Free energy of the spin-½ XXZ model on the quartz net at T = 4

The infinite quartz net has sites A, B and C in each cell (x,y,z). The bonds are A–B, A–B(−1,0,0), A–C(−1,0,−1), A–C(0,−1,−1), B–C, B–C(0,−1,0) and their translates, where a bare letter means cell 0. Each site has Pauli matrices X, Y, Z, and H is the sum of −XᵢXⱼ − YᵢYⱼ − (1/2) ZᵢZⱼ over bonds. Bound f = −T ln tr e^(−H/T) per site.

Bounds are rounded outwards (lower ones down, upper ones up). Gaps and their scale Δ come from the printed numbers, and Δ is rounded up.

Cover the lattice with copies of a tile of N sites. The product of their Gibbs states gives Nf ≤ −T ln tr e^(−H_tile/T) + ⟨cut bonds⟩ (Gibbs–Bogoliubov). For a lower bound, put bonds related by H's symmetries in one class, and divide each coupling in the tile by the share of its class that the tiles keep. H is then the mean of that tiling's symmetric images, and as f is concave in H, Nf is at least the scaled tile's free energy.

The tile 1 = A, 2 = B, 3 = C has these levels, with Sᶻ = ΣZᵢ/2.
Sᶻ = ±1/2: on ↑↑↓, ↑↓↑, ↓↑↑, [0, −2, 0; −2, 1, −2; 0, −2, 0] gives (1 − √33)/2, 0, (1 + √33)/2
Sᶻ = ±3/2: −1
The trace is 2e^(0.5931) + 2e^(1/4) + 2 + 2e^(−0.843) ≈ 9.048, and the cut bonds average zero, so f ≤ −2.9367. Scaling 1–2, 2–3 by 3 makes the trace 2e^(1.7792) + 2e^(3/4) + 2 + 2e^(−2.53) ≈ 18.244, so f ≥ −3.8718.

The tile 1 = C(0,0,−1), 2 = B, 3 = C, 4 = A(1,0,0), 5 = A(0,1,0), 6 = B(0,1,0), repeated by (1,0,0), (0,2,0) and (0,1,1), has these levels.
Sᶻ = 0: the characteristic polynomial has the factor E³ + E² − 41E − 9, and the levels are −6.819, −1 − 2√2 (×2), −3 (×2), 1 − 2√3 (×2), −1 (×2), −0.219, 5 − 2√5, −1 + 2√2 (×2), 3 (×2), 1 + 2√3 (×2), 5, 6.038, 5 + 2√5
Sᶻ = ±1: the characteristic polynomial has the factor E³ − E² − 49E − 15, and the levels are −6.347, −√13 (×2), −3 (×2), −1, −0.309, 2 − √5 (×2), 1, √13 (×2), 2 + √5 (×2), 7.656
Sᶻ = ±2: on ↑↑↑↑↑↓, ↑↑↑↑↓↑, ↑↑↑↓↑↑, ↑↑↓↑↑↑, ↑↓↑↑↑↑, ↓↑↑↑↑↑, [−1, −2, 0, −2, 0, 0; −2, −1, 0, 0, 0, −2; 0, 0, −1, 0, −2, −2; −2, 0, 0, −1, −2, 0; 0, 0, −2, −2, −1, 0; 0, −2, −2, 0, 0, −1] gives −5, −3 (×2), 1 (×2), 3
Sᶻ = ±3: −3
With them unrounded, the trace is e^(1.70) + 2e^(1.59) + 2e^(5/4) + 2e^(0.96) + 4e^(0.90) + … ≈ 92.29, so f ≤ −3.0166. Scaling 2–3, 1–4, 2–4, 1–5, 3–6, 5–6 by 2 makes the trace e^(3.41) + 2e^(3.17) + 2e^(5/2) + 2e^(1.91) + 4e^(1.80) + … ≈ 223.06, so f ≥ −3.6050.

These are the bounds from the most compact tiles found, with times that leave out that search.
N | bonds kept | f ≥ | f ≤ | time
3 | 2 of 6 | −3.8718 | −2.9367 | 0.01 s
6 | 6 of 12 | −3.6050 | −3.0166 | 0.02 s
9 | 10 of 18 | −3.5371 | −3.0422 | 0.09 s
12 | 14 of 24 | −3.5050 | −3.0546 | 3 s

Now order the sites by z, then y, then x, then letter. Give each a shield, a few earlier sites, and let h be its bonds to earlier sites. By strong subadditivity, f is at least the mean over sites of ⟨h⟩ − T[S(site and shield) − S(shield)]. Each term alone is at least −T ln λmax(R), where R is e^(−h/T) traced over the site.
A has the earlier neighbours B(−1,0,0), C(−1,0,−1), C(0,−1,−1), and R has eigenvalues 2.128 (×4), 2.469 (×2), 2.879 (×2). Its shield then grows by C(0,−1,0), C(0,0,−1).
B has the earlier neighbours A, C(0,−1,0), and R has eigenvalues 2.000, 2.284 (×2), 2.480. Its shield then grows by C(0,0,−1), C(1,−1,−1), C(1,−1,0).
C has the earlier neighbour B, and R = 2.128. Its shield then grows by C(1,−1,0), C(0,1,−1), C(−1,1,−1), C(0,0,−1).
So −(4/3) ln(2.879 × 2.480 × 2.128) gives f ≥ −3.63. The Markov entropy decomposition instead minimizes that mean over density matrices that agree wherever their images under H's symmetries overlap, with shields grown to k sites. Its gap to the best tiling's f ≤ −3.0546 is given relative to Δ = 0.510, the most that the best lower bound lets f lie below −T ln 2.
k | unknown averages | f ≥ | gap/Δ | time
1 | 19 | −3.4780 | 83% | 0.3 s
2 | 21 | −3.4067 | 69% | 0.2 s
3 | 49 | −3.3470 | 57% | 0.4 s
4 | 182 | −3.3060 | 49% | 1 s
5 | 709 | −3.2816 | 45% | 5 s

These are some uncertified averages in the density matrices that attain those bounds, with a dash where none of them holds the sites.
average | k = 1 | k = 2 | k = 5
⟨XX⟩ on A, B | 0.311 | 0.286 | 0.230
⟨ZZ⟩ on A, B | 0.033 | 0.042 | 0.055
⟨XX⟩ on B(−1,0,0), C(−1,0,−1) | 0.540 | 0.510 | 0.091
⟨XX⟩ on B(−1,0,0), C(0,−1,−1) | 0.536 | 0.325 | 0.177
⟨XX⟩ on C(−1,0,−1), C(0,−1,−1) | 0.536 | 0.217 | 0.083
⟨XX⟩ on B, C(1,−1,0) | – | 0.472 | 0.114

With translations as the only lattice symmetry, k = 4 gives −3.3108. For comparison, the high-temperature series −T ln 2 − (9/4)T⁻¹ + T⁻² + (107/32)T⁻³ is no bound. It is set beside the bounds on f here.
T | k = 4 ≥ | tiles ≤ | series
16 | −11.229 | −11.169 | −11.226
8 | −5.817 | −5.698 | −5.804
4 | −3.306 | −3.054 | −3.220
2 | −2.369 | −1.861 | −1.843
1 | −2.169 | −1.414 | 1.401